The order of the levels of a potential that changes its power

In the continuum in three dimensions, H = −∇² + V(r) (ħ = 1, mass ½), with V(r) = 30r√(1 + r). A level's label starts with its number of radial nodes plus one. In what order do the lowest levels come, and how short a proof does each step have?

Bounds are rounded outwards (lower ones down, upper ones up), and each staircase's heights away from the curve that it bounds, sometimes with an extra margin. Gaps between levels come from the printed numbers.

At a fixed energy ε, the reduced radial function obeys w″ = Qw, with Q = ℓ(ℓ + 1)/r² + (V − ε). By Sturm's theorem its zeros count the sector's levels below ε, and raising Q can only remove zeros. So a staircase above Q can prove that one level is below ε, and a staircase below Q that the next is above. The table lists consecutive levels from a validated integration, with the running number of states, not counting spin. It then gives the uncertified kinetic energy, the gap to the next level, between the middles of their intervals and relative to the lower one's kinetic energy, a separating ε, and the fewest steps found for the two staircases, with at most 60 each and round radii.

level | E between | states | ⟨T⟩ | gap | ε | steps
1s | 26.052 and 26.053 | 1 | 9.62 | 132% | 32 | 5 + 2
1p | 38.78 and 38.79 | 4 | 14.6 | 69% | 44 | 8 + 6
2s | 48.92 and 48.93 | 5 | 18.7 | 7.8% | 49.7 | 49 + 39
1d | 50.37 and 50.38 | 10 | 19.1 | 49% | 55 | 9 + 8
2p | 59.77 and 59.78 | 13 | 23.0 | 6.5% | – | none found
1f | 61.27 and 61.28 | 20 | 23.5 | 34% | 65 | 10 + 10
3s | 69.208 and 69.209 | 21 | 26.8 | 3.7% | – | none found
2d | 70.206 and 70.207 | 26 | 27.2 | 5.4% | – | none found
1g | 71.68 and 71.69 | 35 | 27.7 | – | – | –

Three of these pairs of staircases are written out below. On a step of height ±k², let a be k times its length. Then y = w′/w becomes k(y + k tanh a)/(k + y tanh a) for +k², and k(y − k tan a)/(k + y tan a) for −k². w starts at zero, and the last step adds a zero if it's entered with y < −k. A wall is an infinitely high step, which starts w at zero or ends the count. Each row gives the radius where a step ends, its height (proved in interval arithmetic), a, the new y and the zeros so far. The proof itself uses unrounded a and y.

For 1p < 44, Q = 2/r² − 44 + 30r√(1 + r), and a staircase above Q must give at least one zero:
r | height | a | y | zeros
0.12 | wall | – | ∞ | 0
0.225 | 98.8 | 1.044 | 12.75 | 0
0.33 | 3 | 0.1819 | 5.621 | 0
0.65 | −14.2 | 1.206 | −0.8651 | 0
0.81 | −8.2 | 0.4582 | −2.676 | 0
1 | 0.5 | 0.1344 | −5.220 | 0
1.4 | 22.1 | 1.880 | 12.24 | 1
∞ | wall | – | – | 1

For 2s > 44, Q = 30r√(1 + r) − 44, and a staircase below Q must give at most one zero:
r | height | a | y | zeros
0.215 | −44.1 | 1.428 | 0.9563 | 0
0.63 | −36.9 | 2.521 | 5.971 | 1
0.79 | −19.9 | 0.7138 | 0.9761 | 1
0.96 | −12.3 | 0.5962 | −1.181 | 1
1.15 | −3.7 | 0.3655 | −2.505 | 1
∞ | 6.5 | – | k ≈ 2.550 | 1

For 1d < 55, Q = 6/r² − 55 + 30r√(1 + r), and a staircase above Q must give at least one zero:
r | height | a | y | zeros
0.2 | wall | – | ∞ | 0
0.32 | 101.6 | 1.210 | 12.05 | 0
0.42 | 14.7 | 0.3834 | 6.259 | 0
0.51 | −5.9 | 0.2186 | 3.637 | 0
0.81 | −13.1 | 1.086 | −1.112 | 0
0.95 | −8.5 | 0.4082 | −2.841 | 0
1.15 | 0.2 | 0.08944 | −6.463 | 0
1.65 | 27.8 | 2.636 | 5.834 | 1
∞ | wall | – | – | 1

For 2p > 55, Q = 2/r² − 55 + 30r√(1 + r), and a staircase below Q must give at most one zero:
r | height | a | y | zeros
0.155 | 33.2 | 0.8931 | 8.082 | 0
0.255 | −15.7 | 0.3962 | 3.466 | 0
0.8 | −28.9 | 2.930 | 5.366 | 1
0.94 | −19.7 | 0.6214 | 1.173 | 1
1.05 | −13.5 | 0.4042 | −0.3509 | 1
1.2 | −8.1 | 0.4269 | −1.743 | 1
1.35 | −0.3 | 0.08216 | −2.424 | 1
∞ | 8.1 | – | k ≈ 2.846 | 1

For 1f < 65, Q = 12/r² − 65 + 30r√(1 + r), and a staircase above Q must give at least one zero:
r | height | a | y | zeros
0.31 | wall | – | ∞ | 0
0.45 | 70.6 | 1.176 | 10.17 | 0
0.56 | 10.6 | 0.3581 | 5.445 | 0
0.66 | −5.7 | 0.2387 | 3.128 | 0
0.95 | −11.9 | 1.000 | −0.9322 | 0
1.05 | −9 | 0.3000 | −2.058 | 0
1.2 | −3.2 | 0.2683 | −3.730 | 0
1.4 | 6.2 | 0.4980 | −8.327 | 0
1.85 | 32.3 | 2.557 | 6.057 | 1
∞ | wall | – | – | 1

For 3s > 65, Q = 30r√(1 + r) − 65, and a staircase below Q must give at most two zeros:
r | height | a | y | zeros
0.17 | −65.1 | 1.372 | 1.628 | 0
0.49 | −59.5 | 2.468 | 9.356 | 1
0.63 | −47.1 | 0.9608 | −0.1573 | 1
0.97 | −40.9 | 2.174 | 8.805 | 2
1.1 | −24.2 | 0.6395 | 2.207 | 2
1.2 | −17.2 | 0.4147 | 0.3090 | 2
1.3 | −11.7 | 0.3421 | −0.8806 | 2
1.45 | −5.9 | 0.3643 | −2.097 | 2
1.65 | 3 | 0.3464 | −2.547 | 2
∞ | 15.5 | – | k ≈ 3.937 | 2